Is there a gap in a qubit chain with the moves 010 ↔ 110 and 011 ↔ 101?

Each site of an infinite chain has the states |0⟩, |1⟩, and H = Σhᵢ, where hᵢ acts on 3 consecutive sites as P₁ + P₂ + 2P₃, with orthogonal projectors on
P₁: 2|010⟩ − 3|110⟩
P₂: |011⟩ − 2|101⟩
P₃: the span of |001⟩, |100⟩, |111⟩
Bound Δ, the infimum of the positive spectrum over all finite defects and domain walls between zero-energy states.

All bounds are rounded outwards (lower ones down, upper ones up). The percentage width comes from the printed bounds, as does the percentage after “at least”, which is rounded down.

Up to period 3, the repeating pattern on which no term acts is 0.

Upper bounds. H maps a finite defect in such patterns only to other shapes and positions of it, and any positive level among these is at least Δ. A search of hundreds of defects for low levels gave this example:
- …000 1 000… reaches more than 1000 shapes. Keeping 3, 10, 40, 200, 1000 of them, always adding the narrowest neighbour (widths up to 3, 5, 7, 9, 11), and minimizing ⟨H²⟩/⟨H⟩, which ignores zero modes, gives Δ ≤ 4.0269, 4.01939, 4.01934, 4.01934, 4.01934.

On 4 sites, h₁+h₂ splits the strings on which it acts into connected classes:
0001 (and 1 more with this spectrum): 2
0010 0110 1010 1110: [[150,−30,0,0], [−30,58,−26,0], [0,−26,72,−30], [0,0,−30,175]]/65, characteristic polynomial 169x⁴ − 1183x³ + 2808x² − 2548x + 696, eigenvalues 0.477, 1.25, 2.45, 2.82
0011 0101 0111 1011 1101: [[143,−26,0,0,0], [−26,72,0,0,−30], [0,0,143,−26,0], [0,0,−26,65,−26], [0,−30,0,−26,97]]/65, characteristic polynomial 1625x⁵ − 13000x⁴ + 39390x³ − 55640x² + 35953x − 8408, eigenvalues 0.558, 0.925, 1.81, 2.32, …
0100 1100: [[30,−6], [−6,35]]/13, eigenvalues 2, 3
1001 (and 1 more with this spectrum): 4

On 5 sites, h₁+h₂+h₃ has these classes:
00001 (and 1 more with this spectrum): 2
00010 00110 01010 01110 10010 10110 11010 11110: [[150,−30,0,0,0,0,0,0], [−30,188,−26,0,0,0,0,0], [0,−26,92,−30,0,0,−30,0], [0,0,−30,188,0,−26,0,0], [0,0,0,0,280,−30,0,0], [0,0,0,−26,−30,110,−26,0], [0,0,−30,0,0,−26,117,−30], [0,0,0,0,0,0,−30,305]]/65, eigenvalues 0.836, 1.49, 2.03, 2.13, …
the 11 strings connected to 00011: eigenvalues 0.749, 1.37, 1.72, 2.01, …
00100 01100 10100 11100: [[280,−30,0,0], [−30,188,−26,0], [0,−26,202,−30], [0,0,−30,305]]/65, characteristic polynomial 169x⁴ − 2535x³ + 13962x² − 33384x + 29192, eigenvalues 2.48, 3.25, 4.45, 4.82
01000 11000: [[30,−6], [−6,35]]/13, eigenvalues 2, 3
01001 11001: [[56,−6], [−6,61]]/13, eigenvalues 4, 5
10001: 4
11111: 6

A short certificate, checked exactly, is M = 0.9{h₁,h₂} + 0.1{h₂,h₃} + {h₁,h₃} + ΣᵢΣ_P aᵢ(P) g(P) Pᵢ ≥ 0, where h = Σg(P) P:
projector | g | a₁, a₂, a₃ | g − Σa
P₁ | 1 | −1.2, 0.16, 0.57 | 1.47
P₂ | 1 | −1.05, 0.3, 0.28 | 1.47
P₃ | 2 | 0.01, 0.5, 0.02 | 1.47
The anticommutators have total weight 1 at each distance up to 2, as in H², and farther terms commute and have products ≥ 0. So the translates of M add up to at most H² − 1.47H, and Δ ≥ 1.47.

Lower bounds. Let εₘ be the least nonzero level of m consecutive terms with open ends. Terms more than 2 apart commute, so their products are ≥ 0, and ‖h‖ ≤ 2. Squaring the block and adding its translates, as Knabe did, then gives Δ ≥ (mεₘ − 2² × 2)/(m − 2). Gosset and Mozgunov's weights j(m + 1 − j) on the terms give (225/196)(ε₈ − 16/15) at m = 8. More flexibly, a semidefinite program makes Σᵢⱼhᵢhⱼ/(m − |i − j|) − γΣhᵢ/m + Y⊗1 − 1⊗Y ≥ 0 on the block, where Y acts on the excited states of m − 1 terms, within each class of strings that they connect. Over all translates Y cancels and only distant products are missing, so H² ≥ γH and Δ ≥ γ.
m | largest matrix | εₘ ≥ | in the class of | Knabe | Gosset–Mozgunov | unknowns in Y | γ | seconds
3 | 11 | 0.7492 | 00011 | none | none | 32 | 1.73 | 0.04
4 | 23 | 1.194 | 000010 | none | none | 122 | 2.64 | 0.06
5 | 47 | 1.558 | 0000011 | none | none | 478 | 3.33 | 0.2
6 | 95 | 1.953 | 00000011 | 0.9295 | 0.491 | 1894 | 4.0168 | 2
7 | 191 | 1.999 | 000000001 | 1.1986 | 0.870 | 7542 | 4.01931 | 40
8 | 383 | 1.999 | 0000000001 | 1.332 | 1.07 | – | not run | 0.1

What mattered at m = 6. Each version of that inequality is limited by a worst block state (uncertified), whose products at distance 0, 1, … add up to about the best γ, in units of its energy. With Y = 0 it has 33, 33, ≈0, ≈0, ≈0, 33% (100% in all before rounding) of its energy on successive terms (averaged over degenerate states), whereas Y forces equal shares.
version | % of its energy in the leading parts of h | products by distance | γ
Y = 0 | P₃: 100 | 2.000, ≈0, ≈0, ≈0, ≈0, ≈0 | 1.99
no products beyond distance 2 | P₂: 47, P₁: 37, P₃: 16 | 1.155, 0.086, 0.620 | 1.86
full | P₃: 98, P₂: 1, P₁: 1 | 1.981, 0.033, 1.313, 0.545, 0.109, 0.037 | 4.0168

So 4.01931 ≤ Δ ≤ 4.01934, a width of under 0.001% of the upper bound. The level ε₈ ≤ 2.001, with 33, 33, ≈0, ≈0, ≈0, ≈0, ≈0, 33% (100% in all before rounding) of its energy on successive terms (averaged over its degenerate states), lies at least 50% below Δ: the ends put it inside the bulk gap.